Lower bounds from smaller clusters, for a biexciton with hole masses 5 and 3 and electron masses 5 and 1 in a plane

Four point charges move in a continuous plane, with H = Σ pᵢ²/2mᵢ + Σᵢ<ⱼ qᵢqⱼ/rᵢⱼ and ħ = 1. Particles 1 to 4 have charges +1, −1, +1, −1 and masses 5, 5, 3, 1. E is the bottom of the spectrum, at zero total momentum. Labels such as 12 name groups of particles. Bound E by splitting H.

Bounds are rounded outwards (lower ones down, upper ones up). Gaps, and percentages of them, come from the printed numbers.

If H is split into pieces, E is at least the sum of their ground energies. An attraction −g/r with kinetic energy νk²/2, where the momentum k is conjugate to the separation, has the ground energy −2g²/ν. An isolated pair has ν = 1/mᵢ + 1/mⱼ:
attracting pairs | g | ν | energy alone
12 | 1 | 0.4 | −5
14 | 1 | 1.2 | −5/3
23 | 1 | 8/15 | −3.75
34 | 1 | 4/3 | −1.5

Drop the repulsions (13, 24) and divide each particle's kinetic energy equally among its attractions. Rounded down, the pairs get ν₁₂ = 0.2; ν₁₄ = 0.6; ν₂₃ = 4/15; ν₃₄ = 2/3, so E ≥ −2[1/0.2 + 1/0.6 + 1/(4/15) + 1/(2/3)] ≥ −23.834. Better, particle 1 gives all to 12; 2 gives 0.83 to 12 and 0.17 to 23; 3 gives all to 23; 4 gives 0.5 to 14 and 0.5 to 34. Then ν₁₂ = 0.366; ν₁₄ = ν₃₄ = 0.5; ν₂₃ = 0.3673, and E ≥ −2[1/0.366 + 2 × 1/0.5 + 1/0.3673] ≥ −18.910.

At zero total momentum p₁ can be eliminated, and any combination Σcₙpₙ with cⱼ − cᵢ = 1 (and c₁ = 0) is conjugate to the separation of i and j. A semidefinite program picks
k₁₂ = p₂ + 0.673p₃ + 0.452p₄, ν₁₂ = 0.366
k₁₄ = 0.121p₂ + 0.214p₃ + p₄, ν₁₄ = 0.708
k₂₃ = −0.213p₂ + 0.787p₃ + 0.227p₄, ν₂₃ = 0.454
k₃₄ = −0.055p₂ − 0.269p₃ + 0.731p₄, ν₃₄ = 0.734
To three decimals, Σνk² is 0.399p₂² + 0.533p₃² + 1.198p₄² + 0.399p₂·p₃ + 0.399p₂·p₄ + 0.399p₃·p₄, and twice the kinetic energy is 0.4p₂² + 0.533p₃² + 1.2p₄² + 0.4p₂·p₃ + 0.4p₂·p₄ + 0.4p₃·p₄. Unrounded, the latter minus the former is positive semidefinite. So E ≥ −2[1/0.366 + 1/0.708 + 1/0.454 + 1/0.734] ≥ −15.420.

A triple can also keep part of a repulsion. Each takes a positive part of the kinetic form, which fixes its three ν (rounded here, with their shares of the isolated values; the rest of each is spent in triples that lack that pair). Its energy is at least inf (hφ)/φ for its Hamiltonian h and any φ > 0 (Barta). Here log φ is a polynomial of 255 terms in compactified distances, and Bernstein expansions verify the infimum. With optimized shares:
124: potential −0.37/r₁₂ − 0.74/r₁₄ + 0.65/r₂₄, with ν₁₂ = 0.1523 (38%), ν₁₄ = 0.5479 (46%), ν₂₄ = 0.2456 (20%). Its pair 14 alone would have −1.999, and the triple is above −2.0305.
123: potential −0.63/r₁₂ − 0.77/r₂₃ + 0.86/r₁₃, with ν₁₂ = 0.2448 (61%), ν₂₃ = 0.3641 (68%), ν₁₃ = 0.1725 (32%). Its pair 23 alone would have −3.257, and the triple is above −3.3807.
234: potential −0.23/r₂₃ − 0.63/r₃₄ + 0.35/r₂₄, with ν₂₃ = 0.1512 (28%), ν₃₄ = 0.6330 (47%), ν₂₄ = 0.2172 (18%). Its pair 34 alone would have −1.254, and the triple is above −1.2762.
134: potential −0.26/r₁₄ − 0.37/r₃₄ + 0.14/r₁₃, with ν₁₄ = 0.4218 (35%), ν₃₄ = 0.4966 (37%), ν₁₃ = 0.0172 (3.2%). Its pair 34 alone would have −0.5513, and the triple is above −0.8979, by a smaller φ of 71 terms.
So E ≥ −2.0305 − 3.3807 − 1.2762 − 0.8979 ≥ −7.586.

From above, 200 correlated Gaussians give E ≤ −6.707, in ball arithmetic. Relative to that energy:
pieces | E ≥ | gap | seconds
pairs, equal shares | −23.834 | 255% | –
pairs, tuned shares | −18.910 | 182% | –
pairs, mixed momenta | −15.420 | 130% | 0.05
triples | −7.586 | 13% | 260
Thus −7.586 ≤ E ≤ −6.707, from the row for triples. Triples close 90% of the gap that pairs leave.

The rest is uncertified. The triples' own trial energies add up to −7.421, so up to about 19% of their gap comes from bounding them, and the rest from the splitting. With the repulsions dropped, the best triples would give about −14.9. In the Gaussian state the repulsion is 2.36 (13) and 1.92 (24), or 49% of the pairs' gap of 8.713. Each triple's mean in that state exceeds its bound. The last column is the loss, relative to |E|, of the best splitting without that triple and its copies.
triple | mean | excess, over all copies | loss without it
124 | −1.7562 | 0.2743 | 14%
123 | −3.1960 | 0.1847 | 36%
234 | −1.0621 | 0.2141 | 7.3%
134 | −0.6928 | 0.2051 | 3.1%

The relaxations' optimal ⟨1/r⟩, beside the Gaussian state's:
pairs | coupling | pairs' optimum | triples' optimum | Gaussians
12 | −1 | 10.9 | 7.8 | 8.86
13 | +1 | dropped | 2.1 | 2.36
14 | −1 | 5.65 | 3.0 | 2.24
23 | −1 | 8.81 | 4.6 | 3.70
24 | +1 | dropped | 1.7 | 1.92
34 | −1 | 5.45 | 3.2 | 2.90